Contact forces on a line: energy bounds for ABC with masses 4 : 1 : 3

Particles on a continuous line, at zero total momentum, have H = Σpᵢ²/2mᵢ − Σgᵢⱼ δ(xᵢ − xⱼ), with ħ = 1, masses m_A = 4, m_B = 1 and m_C = 3, and couplings g_AC = 1, g_BC = −1 and g_AB = 1, 2 or 5. Bound the bottom E of the spectrum of ABC, and test its stability.

Bounds given as decimals are rounded outwards (lower ones down, upper ones up), and decimal values of ε down. Percentages come from the printed numbers.

Pairs. If the kinetic energy is shared out as Σaᵢⱼpᵢⱼ², with pᵢⱼ conjugate to xᵢ − xⱼ, each attractive pair contributes at least −g²/4a. With μ the reduced mass, the naive a = 1/(4μ) drops the pairs' overall motion, and Hall and Post's a = (mᵢ + mⱼ)/(2μΣm) does not. Their optimized version also mixes spectators' momenta into each pᵢⱼ (particles are numbered alphabetically). Percentages are gaps to the best upper bound, relative to its size.
For g_AB = 1, the attractive pairs AB and AC get a = (5/16, 7/48) and E ≥ −4/5 − 12/7 = −88/35 (179%), or a = (25/64, 49/192) and E ≥ −16/25 − 48/49 ≥ −1.6196 (80%). With p₁₂ = (p₁ − p₂)/2 + (89/206)p₃ and p₁₃ = (p₁ − p₃)/2 + (5/24)p₂, the shares can be a = (0.60016, 0.28888), rounded down, and E ≥ −1.2820 (42%).
For g_AB = 2, the attractive pairs AB and AC get a = (5/16, 7/48) and E ≥ −16/5 − 12/7 = −172/35 (171%), or a = (25/64, 49/192) and E ≥ −64/25 − 48/49 ≥ −3.540 (95%). With p₁₂ = (p₁ − p₂)/2 + (7/19)p₃ and p₁₃ = (p₁ − p₃)/2 + (11/32)p₂, the shares can be a = (0.6179, 0.2808), rounded down, and E ≥ −2.509 (38%).
For g_AB = 5, the attractive pairs AB and AC get a = (5/16, 7/48) and E ≥ −20 − 12/7 = −152/7 (117%), or a = (25/64, 49/192) and E ≥ −16 − 48/49 = −832/49 (70%). With p₁₂ = (p₁ − p₂)/2 + (19/60)p₃ and p₁₃ = (p₁ − p₃)/2 + (65/141)p₂, the shares can be a = (0.6245, 0.2703), rounded down, and E ≥ −10.94 (9.3%).

Orderings. Cut space into the orderings of the particles, and split each contact's g into shares y and y′ for the two orderings that meet there. In one ordering, give the particles numbers u that step up by y from left to right. Completing the squares |∂ᵢΨ + 2mᵢuᵢΨ|², with Σmu shifted to 0, absorbs those shares and leaves the energy ε = −2[Σmu² − (Σmu)²/Σm], so E ≥ min ε. One choice is y = g/2. Another is Barta's, 2mᵢuᵢ = −∂ᵢ ln ψ for ψ = exp(−Σκᵢⱼ|xᵢ − xⱼ|) with κ = μg, and then ε is ψ's local energy. Mirror images are counted together.
For g_AB = 1, κ = 4/5 (AB), 12/7 (AC) and −3/4 (BC).
ordering | ε for y = g/2 | 2mu from ψ | its ε
ABC | −7/16 | −88/35, 31/20, 27/28 | −2.1465
ACB | −15/16 | −88/35, 69/28, 1/20 | −101/56
BAC | −7/4 | −1/20, −32/35, 27/28 | −0.2608
Halving is limited by BAC, where u = (0, 1/2, 1) and E ≥ −2[4 − 5²/8] = −7/4 (94%). Barta's choice is limited by ABC, and gives E ≥ −2.1465 (139%).
For g_AB = 2, κ = 8/5 (AB), 12/7 (AC) and −3/4 (BC).
ordering | ε for y = g/2 | 2mu from ψ | its ε
ABC | −31/16 | −116/35, 47/20, 27/28 | −4.290
ACB | −15/16 | −116/35, 69/28, 17/20 | −2.747
BAC | −55/16 | −17/20, −4/35, 27/28 | −29/56
Halving is limited by BAC, where u = (0, 1, 3/2) and E ≥ −2[43/4 − (17/2)²/8] = −55/16 (89%). Barta's choice is limited by ABC, and gives E ≥ −4.290 (136%).
For g_AB = 5, κ = 4 (AB), 12/7 (AC) and −3/4 (BC).
ordering | ε for y = g/2 | 2mu from ψ | its ε
ABC | −295/16 | −40/7, 19/4, 27/28 | −869/56
ACB | −15/16 | −40/7, 69/28, 13/4 | −83/8
BAC | −55/4 | −13/4, 16/7, 27/28 | −341/56
Halving is limited by ABC, where u = (0, 5/2, 2) and E ≥ −2[73/4 − (17/2)²/8] = −295/16 (84%). Barta's choice is limited by ABC, and gives E ≥ −869/56 (55%).

Best shares. Maximizing min ε, with y + y′ ≥ g at each contact, is a convex problem, whose solution is rounded here. The last column compares its multipliers with the orderings' probabilities in the best one-term trial state, each rounded so that they add up to 1. For g_AB = 1:
ordering | y | ε | probability
ABC | 0.79, −0.63 | −0.9986 | 0.217 / 0.060
ACB | 0.54, −0.31 | −0.9998 | 0.393 / 0.392
BAC | 0.21, 0.46 | −1.0156 | 0.390 / 0.548
So E ≥ −1.0156, and with six decimals in y, E ≥ −1.0057 (12%, 0.05 s).
For g_AB = 2:
ordering | y | ε | probability
ABC | 1.11, −0.81 | −1.995 | 0.356 / 0.245
ACB | 0.74, −0.19 | −1.973 | 0.239 / 0.208
BAC | 0.89, 0.26 | −1.987 | 0.405 / 0.547
So E ≥ −1.995, and with six decimals in y, E ≥ −1.986 (9.5%, 0.02 s).
For g_AB = 5:
ordering | y | ε | probability
ABC | 2.51, −1.89 | −10.14 | 0.455 / 0.499
ACB | 1.27, 0.89 | −10.10 | 0.068 / 0.002
BAC | 2.49, −0.27 | −10.12 | 0.477 / 0.499
So E ≥ −10.14, and with six decimals in y, E ≥ −10.1218 (1.2%, 0.02 s).

Upper bounds. The state exp(−Σ c × gap between neighbours) is continuous if each rate c depends only on the two groups that the gap separates, and an ordering then has weight Π1/c, as does its mirror image.
For g_AB = 1, ψ has c = 88/35 (A|BC), 1/20 (B|AC) and 27/28 (C|AB), and the weighted mean of its unrounded ε gives E ≤ −0.7090. Rates (2.1, 0.23, 1.5) give −0.8653, and a sum of six such terms gives −0.9000 (1.2 s).
For g_AB = 2, ψ has c = 116/35 (A|BC), 17/20 (B|AC) and 27/28 (C|AB), and the weighted mean of its unrounded ε gives E ≤ −1.561. Rates (2.9, 1.3, 1.1) give −1.747, and a sum of six such terms gives −1.814 (0.7 s).
For g_AB = 5, ψ has c = 40/7 (A|BC), 13/4 (B|AC) and 27/28 (C|AB), and the weighted mean of its ε gives E ≤ −9.59. Rates (4, 4, 0.018) give −9.9998, and a sum of six such terms gives −10.0062 (1.0 s).

Result. The same method bounds the fragments, whose energies are the break-up thresholds. For g_AB = 1, −1.0057 ≤ E ≤ −0.9000. The thresholds obey E(AC) ≥ −6/7, E(AB) ≥ −2/5 and E(BC) ≥ 0, so ABC is stable by at least 0.042. For g_AB = 2, −1.986 ≤ E ≤ −1.814. The thresholds obey E(AB) ≥ −8/5, E(AC) ≥ −6/7 and E(BC) ≥ 0, so ABC is stable by at least 0.21. For g_AB = 5, −10.1218 ≤ E ≤ −10.0062. The thresholds obey E(AB) ≥ −10, E(AC) ≥ −6/7 and E(BC) ≥ 0, so ABC is stable by at least 0.0062.